Eight pairs in 24 evenly spaced levels, with constant pairing

A grain has 24 twofold levels at ε₁, …, ε₂₄ = 0, 1, …, 23. With b_i† creating a pair in level i and n_i = b_i†b_i = 0 or 1, H = Σ 2ε_i n_i − Σ G_ij b_i†b_j, where G_ij = 0.8 for all i and j. Bound the lowest energy E of 16 electrons that are all paired (735,471 states).

Bounds are rounded outwards (lower ones down, upper ones up). Gaps come from the printed numbers.

The best single filling of eight levels gives E ≤ 56 − 6.4 = 49.6. Second-order perturbation theory lowers that by 0.8²/2 + 0.8²/4 + 0.8²/4 + 0.8²/6 + … (128 terms) ≈ 4.732, to 44.868, which the bounds below show to be over E. ⟨H⟩ is linear in the positive matrix P_ij = ⟨b_i†b_j⟩ of trace 8, and a single pair's energies are ≥ −5.26, 0.86, 3.02, 5.11, …, so E ≥ 8·(−5.26) = −42.08. Yang's cap of 8·17/24 = 17/3 on P's eigenvalues gives E ≥ (17/3)·(−5.26) + (7/3)·0.86 ≥ −27.80.

Projected BCS gives E ≤ 25.278, a gain of 24.322 on the single filling, and gaps are shares of that. Minimizing ⟨H⟩ under more and more conditions that every state obeys (⪰ 0 marks a Gram matrix) gives lower bounds:
(1) P ⪰ 0, ⟨n_i⟩ ≤ 1 and Σ⟨n_i⟩ = 8 (300 moments, 0.1 s): E ≥ −35.573, gap 250%. This optimum has |P(1,2)| = 1.00, above √((1 − ⟨n₁⟩)(1 − ⟨n₂⟩)) = √((1 − 1.00)(1 − 1.00)), which (2) forbids.
(2) Holes, ⟨b_i b_j†⟩ ⪰ 0 (300 moments, 0.2 s): E ≥ −10.864, gap 149%.
(3) Positive density matrices for all 276 sets of two levels (576 moments, 0.8 s): E ≥ −10.864, no gain to these digits.
(4) ⟨n_i n_j⟩ ⪰ 0 and Σ_j ⟨n_i n_j⟩ = 8⟨n_i⟩ (576 moments, 0.8 s): E ≥ 24.484, gap 3.3%.
(5) The 48 matrices ⟨m b_i†b_j + (1 − m) b_j b_i†⟩ ⪰ 0, with m = n_k or 1 − n_k and i, j ≠ k (576 moments, 2 s): E ≥ 24.484, no gain to these digits.
At (5), dropping (2) gives 24.461, (3) gives −8.714 and (4) gives 9.858.

Some of the moments at some of these optima (uncertified), beside the trial states':
optimum | (1) | (2) | (4) | projected BCS
⟨n₁⟩ | 1.00 | 0.50 | 0.86 | 0.85
⟨n₅⟩ | 0.87 | 0.50 | 0.71 | 0.70
⟨n₆⟩ | 0.61 | 0.50 | 0.65 | 0.64
⟨n₇⟩ | 0.45 | 0.50 | 0.58 | 0.57
⟨n₈⟩ | 0.35 | 0.50 | 0.49 | 0.49
⟨n₉⟩ | 0.28 | 0.50 | 0.40 | 0.41
⟨n₁₀⟩ | 0.22 | 0.50 | 0.33 | 0.34
⟨n₁₁⟩ | 0.19 | 0.50 | 0.27 | 0.28
⟨n₁₂⟩ | 0.16 | 0.47 | 0.22 | 0.23
⟨n₂₄⟩ | 0.04 | 0.07 | 0.04 | 0.04
P(8,1) | 0.59 | 0.50 | 0.17 | 0.19
P(8,7) | 0.40 | 0.50 | 0.29 | 0.27
P(8,9) | 0.31 | 0.50 | 0.30 | 0.27
P(8,10) | 0.28 | 0.50 | 0.27 | 0.26
P(8,24) | 0.12 | 0.19 | 0.10 | 0.11
P's top eigenvalue | 8.00 | 8.00 | 3.89 | 3.90

In all, E is 24.484 to 25.278, with the lower bound from step (4), whose own certificate isn't printed. Other sectors are bounded by separate runs of step (5) and of the trial states. A single electron added to level 9 blocks it and brings ε = 8, for an energy of 38.182 to 39.081, while 8 pairs have 24.484 to 25.278 and 9 have 38.302 to 39.165. The first minus the mean of the other two, an odd–even difference, is 5.960 to 7.688, so an unpaired electron in this level costs energy.